Density-matrix bounds for the nitrosomethyl radical (H₂CNO) as the N–O bond stretches, (7e, 6o)

The model geometry is planar Cs, with these bond lengths in Å: C–N 1.28; N–O 1.20; C–H1 1.09; C–H2 1.08. Angles: O–N–C 137°, H1–C–N 121°, H2–C–N 118°. Dihedral: H1–C–N–O 0°. From there N–O is set to r = 1.2, 1.4, 1.7, 2, 2.4 and 3 Å, the pieces moving rigidly. At each point H is the Coulomb Hamiltonian of 7 electrons in the 6 natural orbitals of a ²A′ CASSCF/cc-pVDZ solution, with 8 inner orbitals (7 a′, 1 a″) kept full. This finite model is defined by its integrals in double precision, and its lower bounds say nothing about the continuum.

Orbitals at 1.2 Å (Cs labels; main atomic weights):
1 (a′): in-plane π(N–O); N 2p 48%, O 2p 38%
2 (a′): σ(N–O); O 2p 57%, N 2p 34%
3 (a″): π(C–N); C 2p 52%, N 2p 44%
4 (a′): in-plane π*(N–O); O 2p 59%, N 2p 30%
5 (a″): π*(C–N); C 2p 47%, N 2p 45%
6 (a′): σ*(N–O); O 2p 34%, N 2p 33%, N 2s 17%

E(r) is H's lowest doublet eigenvalue, in millihartree (mEh) from −168.238 hartree. The correlation energy will mean its depth below Φ, the high-spin determinant of these orbitals with most weight in that state. How do the lower bounds hold up along this path, and what do they prove about its shape?

Energy bounds are rounded outwards (lower ones down, upper ones up). The gaps and percentages that follow come from the printed numbers.

⟨H⟩ is linear in the one- and two-electron density matrices (the moments), so its minimum under conditions that every state obeys is a lower bound, here certified in interval arithmetic. The minimizing moments are called the optimum. With annihilators a, occupations n = a†a and their total N, ⟨B†B⟩ ≥ 0 for any linear combination B of monomials aa (D), a†a† (Q) or a†a (G). For aaa (T1) or a†aa (T2), the three-electron terms cancel in ⟨B†B + BB†⟩ ≥ 0. With S_z = S = 1/2, the sum rules are ⟨X(N↑ − 4)⟩ = ⟨X(N↓ − 3)⟩ = ⟨XS₊⟩ = 0 for X = 1 or a†a.

Full CI gives the trial state Ψ (²A′), which is numerically exact, so the gaps below are the lower bounds' own slack.
r | natural occupations | weight of Φ | correlation energy | E ≤
1.2 Å | 1.99 1.98 1.91 1.01 0.09 0.02 | 0.94 | 74.4 | −74.254
1.4 Å | 1.98 1.95 1.91 1.02 0.09 0.05 | 0.92 | 93.4 | −64.639
1.7 Å | 1.99 1.91 1.83 1.01 0.17 0.10 | 0.86 | 117 | −23.906
2 Å | 1.99 1.90 1.54 1.00 0.46 0.10 | 0.69 | 170 | −12.774
2.4 Å | 2.00 1.90 1.24 1.00 0.76 0.11 | 0.49 | 245 | −16.006
3 Å | 2.00 1.90 1.08 1.00 0.92 0.11 | 0.39 | 312 | −17.480
At 2.4 Å and 3 Å, Φ is a poor reference. It may lie well above the Hartree–Fock determinant, which would make the relative gaps there look smaller.

Lower bounds, with each gap as a share of the correlation energy:
r | DQ | DQG | DQG+T1 | DQG+T1+T2
1.2 Å | −211.6 (185%) | −78.19 (5.3%) | −75.243 (1.3%) | −74.345 (0.12%)
1.4 Å | −357 (313%) | −70.82 (6.6%) | −66.77 (2.3%) | −64.893 (0.27%)
1.7 Å | −539 (440%) | −31.42 (6.4%) | −27.05 (2.7%) | −24.211 (0.26%)
2 Å | −626 (361%) | −18.01 (3.1%) | −15.15 (1.4%) | −12.994 (0.13%)
2.4 Å | −732 (292%) | −19.63 (1.5%) | −17.363 (0.55%) | −16.083 (0.031%)
3 Å | −822 (258%) | −20.33 (0.91%) | −18.218 (0.24%) | −17.489 (0.0029%)
mean seconds | 0.08 | 0.1 | 0.3 | 1.9

Next is the DQG optimum, uncertified. An eigenvalue is the least value of a condition's mean square over B with coefficients of norm 1 (– if above −10⁻⁵).
r | DQG gap | largest difference from Ψ's occupations | T1 eigenvalue | T2 eigenvalue | gap closed by T1
1.2 Å | 3.936 | 0.0068 | −0.0052 | −0.0073 | 75%
1.4 Å | 6.181 | 0.011 | −0.0079 | −0.012 | 66%
1.7 Å | 7.514 | 0.013 | −0.012 | −0.020 | 58%
2 Å | 5.236 | 0.010 | −0.015 | −0.026 | 55%
2.4 Å | 3.624 | 0.015 | −0.018 | −0.029 | 63%
3 Å | 2.85 | 0.011 | −0.024 | −0.035 | 74%

At 1.2 Å, Ψ has the leading weights |222100⟩ 0.936, |220120⟩ 0.041, |112201⟩ 0.0098 (digits are occupations of that point's natural orbitals, in order). The DQG optimum violates T2, for example on orbitals 2 [σ(N–O)], 3 [π(C–N)] and 6 [σ*(N–O)]. For B = a†₃↓a₆↓a₂↓ (braces are anticommutators), {B†, B} = n₂↓(1−n₃↓)n₆↓ + (1−n₂↓)n₃↓(1−n₆↓) = n₃↓ − n₂↓n₃↓ + n₂↓n₆↓ − n₃↓n₆↓ has the mean 0.0009 in Ψ, but −0.0015 in that optimum. Alone, this inequality gives E ≥ −78.17, closing 0.5% of the gap.

That optimum also violates T1, for example on orbitals 1 [in-plane π(N–O)], 3 [π(C–N)] and 4 [in-plane π*(N–O)]. For B = a₄↓a₃↓a₁↓, {B†, B} = n₁↓n₃↓n₄↓ + (1−n₁↓)(1−n₃↓)(1−n₄↓) = 1 − n₁↓ − n₃↓ − n₄↓ + n₁↓n₃↓ + n₁↓n₄↓ + n₃↓n₄↓ has the mean 0.0005 in Ψ, but −0.0013 in that optimum. Alone, this inequality gains next to nothing.

At 1.7 Å, where the DQG gap is largest in mEh, Ψ has the leading weights |222100⟩ 0.860, |220120⟩ 0.064, |202102⟩ 0.040. The DQG optimum violates T2, for example on orbitals 2 [π(C–N)], 3 [σ(N–O)], 5 [σ*(N–O)] and 6 [π*(C–N)]. Take B₁ = a†₅↑a₆↓a₆↑ and B₂ = a†₃↓a₆↓a₂↓.
rounded mean of | Ψ | DQG
{B₁†, B₁} = (1−n₅↑)n₆↑n₆↓ + n₅↑(1−n₆↑)(1−n₆↓) = n₅↑ − n₅↑n₆↑ − n₅↑n₆↓ + n₆↑n₆↓ | 0.126 | 0.124
{B₂†, B₂} = n₂↓(1−n₃↓)n₆↓ + (1−n₂↓)n₃↓(1−n₆↓) | 0.002 | 0.000
{B₁†, B₂} = [n₆↓ + (1−n₆↓)]a†₃↓a†₆↑a₅↑a₂↓ = a†₃↓a†₆↑a₅↑a₂↓ | −0.013 | −0.024
In the last column B₂ has a mean square of about zero, which by Cauchy–Schwarz leaves no room for such a cross term. For B = B₁ + 4B₂, ⟨B†B + BB†⟩ = 0.124 + 16×0.000 − 8×0.024 = −0.068, against 0.054 in Ψ. Alone, this 2×2 block gives E ≥ −31.29, closing 1.7% of the gap.

That optimum also violates T1, for example on orbitals 2 [π(C–N)], 3 [σ(N–O)], 5 [σ*(N–O)] and 6 [π*(C–N)]. Take B₁ = a₆↓a₆↑a₃↓ and B₂ = a₆↓a₅↑a₂↓.
rounded mean of | Ψ | DQG
{B₁†, B₁} = n₃↓n₆↑n₆↓ + (1−n₃↓)(1−n₆↑)(1−n₆↓) = 1 − n₃↓ − n₆↑ − n₆↓ + n₃↓n₆↑ + n₃↓n₆↓ + n₆↑n₆↓ | 0.123 | 0.112
{B₂†, B₂} = n₂↓n₅↑n₆↓ + (1−n₂↓)(1−n₅↑)(1−n₆↓) | 0.003 | 0.001
{B₁†, B₂} = [n₆↓ + (1−n₆↓)]a†₃↓a†₆↑a₅↑a₂↓ = a†₃↓a†₆↑a₅↑a₂↓ | −0.013 | −0.024
In the last column the cross term's size exceeds the Cauchy–Schwarz limit √(0.112×0.001) = 0.011. For B = B₁ + 4B₂, ⟨B†B + BB†⟩ = 0.112 + 16×0.001 − 8×0.024 = −0.064, against 0.067 in Ψ. Alone, this 2×2 block gives E ≥ −31.35, closing 0.9% of the gap.

At 3 Å, Ψ has the leading weights |222100⟩ 0.393, |220120⟩ 0.318, |221110⟩ 0.230. The DQG optimum violates T2, for example on orbitals 2 [π(C–N)], 3 [σ(N–O)], 5 [σ*(N–O)] and 6 [π*(C–N)]. Take B₁ = a†₅↑a₆↑a₂↑ and B₂ = a†₃↓a₆↓a₂↑.
rounded mean of | Ψ | DQG
{B₁†, B₁} = n₂↑(1−n₅↑)n₆↑ + (1−n₂↑)n₅↑(1−n₆↑) = n₅↑ − n₂↑n₅↑ + n₂↑n₆↑ − n₅↑n₆↑ | 0.007 | 0.005
{B₂†, B₂} = n₂↑(1−n₃↓)n₆↓ + (1−n₂↑)n₃↓(1−n₆↓) | 0.002 | −0.002
{B₁†, B₂} = −[n₂↑ + (1−n₂↑)]a†₃↓a†₆↑a₆↓a₅↑ = −a†₃↓a†₆↑a₆↓a₅↑ | −0.001 | 0.009
The last column's −0.002 for B₂ is already impossible, and the cross term makes it worse. For B = B₁ − B₂, ⟨B†B + BB†⟩ = 0.005 − 0.002 − 2×0.009 = −0.015, against 0.011 in Ψ. Alone, this 2×2 block, the better of two tried, gives E ≥ −20.28, closing 1.8% of the gap.

One point's lower bound and another's upper bound enclose E(3 Å) − E(1.2 Å), which the trial energies put at 56.774.
conditions | at least | at most | width over that
DQG | −20.33 − (−74.254) = 53.924 | −17.480 − (−78.19) = 60.71 | 12%
DQG+T1 | −18.218 − (−74.254) = 56.036 | −17.480 − (−75.243) = 57.763 | 3.0%
DQG+T1+T2 | −17.489 − (−74.254) = 56.765 | −17.480 − (−74.345) = 56.865 | 0.18%
DQG proves that 1.2 Å is the lowest of these points in this orbital space, whereas DQ cannot rule out 1.4 Å, 1.7 Å, 2 Å, 2.4 Å or 3 Å.